Building the Kantorovich potential of five electrons on 9 sites of a Lieb lattice

A finite lattice model has five electrons, at most two per site. The sites are A (1,0), B (0,1), C (1,1), D (2,1), E (3,1), F (1,2), G (3,2), H (0,3), J (1,3):

    A
  B C D E
    F   G
  H J

The Coulomb pair energy 100/r is rounded to w = 100, 71, 50, 45, 35, 33, 32, 28 at squared distances r² = 1, 2, 4, 5, 8, 9, 10, 13. A pair on one site has w = 300. The mean occupations are ρ = A 0.25, B 0.3, C 0.3, D 0.3, E 0.25, F 0.7, G 0.3, H 0.65, J 1.95. A plan is a mixture of configurations (lists of occupied sites) with these means, and V is the least mean repulsion of any plan. No quantum state with these occupations has less.

The pair energies are
    A   B   C   D   E   F   G   H   J
A 300  71 100  71  45  50  35  32  33
B     300 100  50  33  71  32  50  45
C         300 100  50 100  45  45  50
D             300 100  71  71  35  45
E                 300  45 100  28  35
F                     300  50  71 100
G                         300  32  45
H                             300 100
J                                 300

Given any potential u on the sites, call a configuration's repulsion minus its sum of u its net energy. If c is the lowest of the 882 net energies, averaging gives V ≥ c + Σ u_i ρ_i. Start from the Hartree potential Σ_j w_ij ρ_j, rounded: u = A 290, B 341, C 398, D 359, E 289, F 563, G 312, H 503, J 793. The lowest is DFHJJ, with c = 967 − 359 − 563 − 503 − 793 − 793 = −2044, so V ≥ −2044 + 2835.15 = 791.15.

If every lowest configuration has at most k electrons in a set S, but ρ(S) > k, raising u on S by δ gains δ(ρ(S) − k), until a fuller configuration ties. Each step scans many sets for an S with a large gain. It lists the configurations that are lowest, then one that ties with them soonest and its present net energy.
1. S = ABCDEG has ρ = 1.7 but gets 1 from DFHJJ. CGHJJ has 2 there, at 812 − 398 − 312 − 503 − 793 − 793 = −1987, so δ = 57. Now u = (347, 398, 455, 416, 346, 563, 369, 503, 793), c = −2101, V ≥ 831.05.
2. S = ABEFGH has ρ = 2.45 but gets 2 from CGHJJ, DFHJJ. BEFJJ has 3 there, at 809 − 398 − 346 − 563 − 793 − 793 = −2084, so δ = 17. Now u = (364, 415, 455, 416, 363, 580, 386, 520, 793), c = −2135, V ≥ 838.7.
3. S = ABCDEFGH has ρ = 3.05 but gets 3 from BEFJJ, CGHJJ, DFHJJ, EFHJJ. BFGHJ has 4 there, at 596 − 415 − 580 − 386 − 520 − 793 = −2098, so δ = 37. Now u = (401, 452, 492, 453, 400, 617, 423, 557, 793), c = −2246, V ≥ 840.55.
4. S = ABCD has ρ = 1.15 but gets at most 1 from BEFJJ, BFGHJ, CGHJJ, DFHJJ, EFHJJ. BDFJJ has 2 there, at 872 − 452 − 453 − 617 − 793 − 793 = −2236, so δ = 10. Now u = (411, 462, 502, 463, 400, 617, 423, 557, 793), c = −2256, V ≥ 842.05.
5. S = AJ has ρ = 2.2 but gets at most 2 from BDFJJ, BEFJJ, BFGHJ, CGHJJ, DFHJJ. AFHJJ has 3 there, at 919 − 411 − 617 − 557 − 793 − 793 = −2252, so δ = 4. Now u = (415, 462, 502, 463, 400, 617, 423, 557, 797), c = −2264, V ≥ 842.85.
6. S = ACDE has ρ = 1.1 but gets 1 from AFHJJ, BDFJJ, BEFJJ, CGHJJ, DFHJJ. CEHJJ has 2 there, at 793 − 502 − 400 − 557 − 797 − 797 = −2260, so δ = 4. Now u = (419, 462, 506, 467, 404, 617, 423, 557, 797), c = −2268, V ≥ 843.25.
7. S = ADEG has ρ = 1.1 but gets 1 from AFHJJ, BDFJJ, BEFJJ, CEHJJ, CGHJJ, DFHJJ. AFGHJ has 2 there, at 548 − 419 − 617 − 423 − 557 − 797 = −2265, so δ = 3. Now u = (422, 462, 506, 470, 407, 617, 426, 557, 797), c = −2271, V ≥ 843.55.
8. S = ADEGJ has ρ = 3.05 but gets 3 from AFGHJ, AFHJJ, BDFJJ, BEFJJ, CEHJJ, CGHJJ, DFHJJ. AFGJJ has 4 there, at 791 − 422 − 617 − 426 − 797 − 797 = −2268, so δ = 3. Now u = (425, 462, 506, 473, 410, 617, 429, 557, 800), c = −2280, V ≥ 843.7.

The lowest configurations can now be mixed into ρ, and such a plan attains the bound:
probability | configuration | repulsion | sum of u
0.2 | CGHJJ | 45 + 45 + 50 + 50 + 32 + 45 + 45 + 100 + 100 + 300 = 812 | 3092
0.15 | AFHJJ | 50 + 32 + 33 + 33 + 71 + 100 + 100 + 100 + 100 + 300 = 919 | 3199
0.15 | BDFJJ | 50 + 71 + 45 + 45 + 71 + 45 + 45 + 100 + 100 + 300 = 872 | 3152
0.15 | BEFJJ | 33 + 71 + 45 + 45 + 45 + 35 + 35 + 100 + 100 + 300 = 809 | 3089
0.15 | DFHJJ | 71 + 35 + 45 + 45 + 71 + 100 + 100 + 100 + 100 + 300 = 967 | 3247
0.1 | CEHJJ | 50 + 45 + 50 + 50 + 28 + 35 + 35 + 100 + 100 + 300 = 793 | 3073
0.05 | AFGHJ | 50 + 35 + 32 + 33 + 50 + 71 + 100 + 32 + 45 + 100 = 548 | 2828
0.05 | AFGJJ | 50 + 35 + 33 + 33 + 50 + 100 + 100 + 45 + 45 + 300 = 791 | 3071
Hence V = 0.2·812 + 0.15·919 + 0.15·872 + 0.15·809 + 0.15·967 + 0.1·793 + 0.05·548 + 0.05·791 = 843.7, which is 573.15 below the mean field, ½Σ_ij w_ij ρ_i ρ_j ≈ 1416.85. Relative to that 573.15, the gap was 9.2% initially, 0.87% after step 2, 0.29% after step 4, 0.079% after step 6 and 0.026% after step 7.